Energy bounds for the spin-3/2 XX chain with bronze-mean bonds

An infinite chain has spins Sₙ of length 3/2 (ħ = 1). A bond of type A adds SˣₙSˣₙ₊₁ + SʸₙSʸₙ₊₁ to H, and one of type B adds 0.75 (SˣₙSˣₙ₊₁ + SʸₙSʸₙ₊₁). The letters are those of the infinite word that A → AAAB, B → A generates. Bound the ground-state energy per site, e.

Bounds are rounded outwards (lower ones down, upper ones up). Gaps come from the printed bounds.

The word begins AAABAAABAAABAAAABAAABAAA. The letter counts transform by [[3, 1], [1, 0]], with leading eigenvalue (3 + √13)/2, so A and B have frequencies (1 + √13)/6 and (5 − √13)/6. Counting longer words in the substituted ones gives theirs likewise. Share each term equally among the windows of three spins that hold it. H is the sum of the windows' operators, so e is at least the mean of their lowest levels.

bonds | frequency | operator | lowest level
AA | (−2 + √13)/3 | 0.5 (Sˣ₁Sˣ₂ + Sʸ₁Sʸ₂) + 0.5 (Sˣ₂Sˣ₃ + Sʸ₂Sʸ₃) | −2.5443
AB | (5 − √13)/6 | 0.5 (Sˣ₁Sˣ₂ + Sʸ₁Sʸ₂) + 0.375 (Sˣ₂Sˣ₃ + Sʸ₂Sʸ₃) | −2.2281
BA | (5 − √13)/6 | 0.375 (Sˣ₁Sˣ₂ + Sʸ₁Sʸ₂) + 0.5 (Sˣ₂Sˣ₃ + Sʸ₂Sʸ₃) | −2.2281

So e ≥ −2.3974.

On four spins equal shares give −2.3725. Shares may depend on the word, if they still add up along the chain. These optimized and rounded ones do better:

bonds | frequency | operator | lowest level
AAA | (−3 + √13)/2 | 0.3 (Sˣ₁Sˣ₂ + Sʸ₁Sʸ₂) + 0.4 (Sˣ₂Sˣ₃ + Sʸ₂Sʸ₃) + 0.3 (Sˣ₃Sˣ₄ + Sʸ₃Sʸ₄) | −2.5069
AAB | (5 − √13)/6 | 0.3 (Sˣ₁Sˣ₂ + Sʸ₁Sʸ₂) + 0.6 (Sˣ₂Sˣ₃ + Sʸ₂Sʸ₃) + 0.25 (Sˣ₃Sˣ₄ + Sʸ₃Sʸ₄) | −2.8767
ABA | (5 − √13)/6 | 0.1 (Sˣ₁Sˣ₂ + Sʸ₁Sʸ₂) + 0.2 (Sˣ₂Sˣ₃ + Sʸ₂Sʸ₃) + 0.1 (Sˣ₃Sˣ₄ + Sʸ₃Sʸ₄) | −1.0004
BAA | (5 − √13)/6 | 0.3 (Sˣ₁Sˣ₂ + Sʸ₁Sʸ₂) + 0.6 (Sˣ₂Sˣ₃ + Sʸ₂Sʸ₃) + 0.3 (Sˣ₃Sˣ₄ + Sʸ₃Sʸ₄) | −3.0013

So e ≥ −2.3577.

From above, cut the chain into blocks in symmetrized ground states, so that cut bonds average to zero. For example, open blocks have ground energies −2.803 for A, −2.102 for B, −7.553 for AAA, −6.909 for AAB and −6.967 for ABA. Optimized cuts give e ≤ −1.322 for blocks of up to 2 spins, −1.788 for 4, −1.949 for 6 and −2.033 for 8. With up to six, the main blocks are ABAAA (29% of the spins), AAABA (29%) and AAAA (21%). After 6 substitutions A and B become blocks of 1549 and 469 spins that tile the chain with the frequencies of A and B. On them, matrix-product states of bond dimension 16 have energies of at most −3523.27 and −1065.86, so the mean energy over the mean length gives e ≤ −2.274.

In the optimized lower bounds below, each window may pass to the next any operator on their common spins, which can beat the shares printed above. A gap is the distance to −2.274, as a fraction of |e| ≈ 2.274.

spins | words | equal shares | gap | optimized | gap | time
3 | 3 | −2.3974 | 5.4% | −2.391 | 5.1% | 0.4 s
4 | 4 | −2.3725 | 4.3% | −2.350 | 3.3% | 2 s

Hence −2.350 ≤ e ≤ −2.274. The lower bound comes from the optimized windows of four spins in this table, by a separate certificate that is not printed.